A conformal image of the disc, of degree 4

The region is the image of |z| < 1 under f = z + 3z²/8 + z³/4 + z⁴/8. Bound the lowest eigenvalue λ of the continuum −∇² with a hard wall.

Bounds are rounded outwards (lower ones down, upper ones up). Gaps and percentages come from the printed bounds.

Here f′ = 1 + 3z/4 + 3z²/4 + z³/2. As (1 − z)f′ = 1 − z/4 − z³/4 − z⁴/2 has a positive real part, f is close-to-convex and so one-to-one (Kaplan). Pulled back to the disc, with z = r exp(iθ), the problem is −∇²ψ = λ|f′|²ψ. The area is π(1 + 9/32 + 3/16 + 1/16) ≤ 1.53125π, so with j = 2.4048255…, Faber–Krahn gives λ ≥ j²/1.53125 ≥ 3.776. The trial state 1 − r² gives λ ≤ 1/(1/6 + 3/128 + 3/320 + 1/480) ≤ 4.962. The torsion function solves −∇²w₁ = |f′|² term by term:

source | term of w₁ | ∫source×w₁/π
1 | (1 − r²)/4 | 209/1280
9r²/16 | 9(1 − r⁴)/256 | 0.031750
9r⁴/16 | (1 − r⁶)/64 | 0.016239
r⁶/4 | (1 − r⁸)/256 | 0.004398
3r/2 × cos θ | 3(r − r³)/16 × cos θ | 183/5120
9r³/8 × cos θ | 3(r − r⁵)/64 × cos θ | 0.013770
3r⁵/4 × cos θ | (r − r⁷)/64 × cos θ | 0.005608
3r²/2 × cos 2θ | (r² − r⁴)/8 × cos 2θ | 13/1280
3r⁴/4 × cos 2θ | 3(r² − r⁶)/128 × cos 2θ | 0.003076
r³ × cos 3θ | (r³ − r⁵)/16 × cos 3θ | 1/640

The last column adds up to m₁ ≤ 0.28559. The disc with the same torsional rigidity πm₁ has a lower level (Kohler-Jobin), so λ ≥ j²/√(8m₁) ≥ 3.8260. Iterate −∇²wₙ₊₁ = |f′|²wₙ exactly, with mₙ = ∫|f′|²wₙ/π and m₀ = area/π. Then wₙ has the energy m₂ₙ₋₁/m₂ₙ, an upper bound, and the variance m₂ₙ₋₂/m₂ₙ − (m₂ₙ₋₁/m₂ₙ)². From below, Payne–Rayner's (∫ψ)² ≥ (4π/λ)∫ψ² gives λ²ⁿ⁺¹ ≥ 4/m₂ₙ, and Temple can use λ₂ ≥ 7.55, twice Faber–Krahn's bound (Krahn–Szegő).

n | m₂ₙ₋₁ | m₂ₙ | variance | Payne–Rayner | Temple | upper | Temple's gap/upper | time so far
1 | 0.2855835 | 0.07141238 | 5.45 | 3.8261 | 2.464 | 4.000 | 38% | 2 ms
2 | 0.01843756 | 0.004785284 | 0.078 | 3.8408 | 3.831 | 3.853 | 0.57% | 8 ms
3 | 0.001243159 | 0.0003230164 | 0.0027 | 3.8431 | 3.84787 | 3.84860 | 0.019% | 20 ms

The best mixtures of the first two, three and four iterates put λ in [3.839, 3.850], [3.848404, 3.848431] and [3.848428, 3.848429]. Against the last upper bound, Faber–Krahn is 1.9% too low, and Kohler-Jobin 0.58%.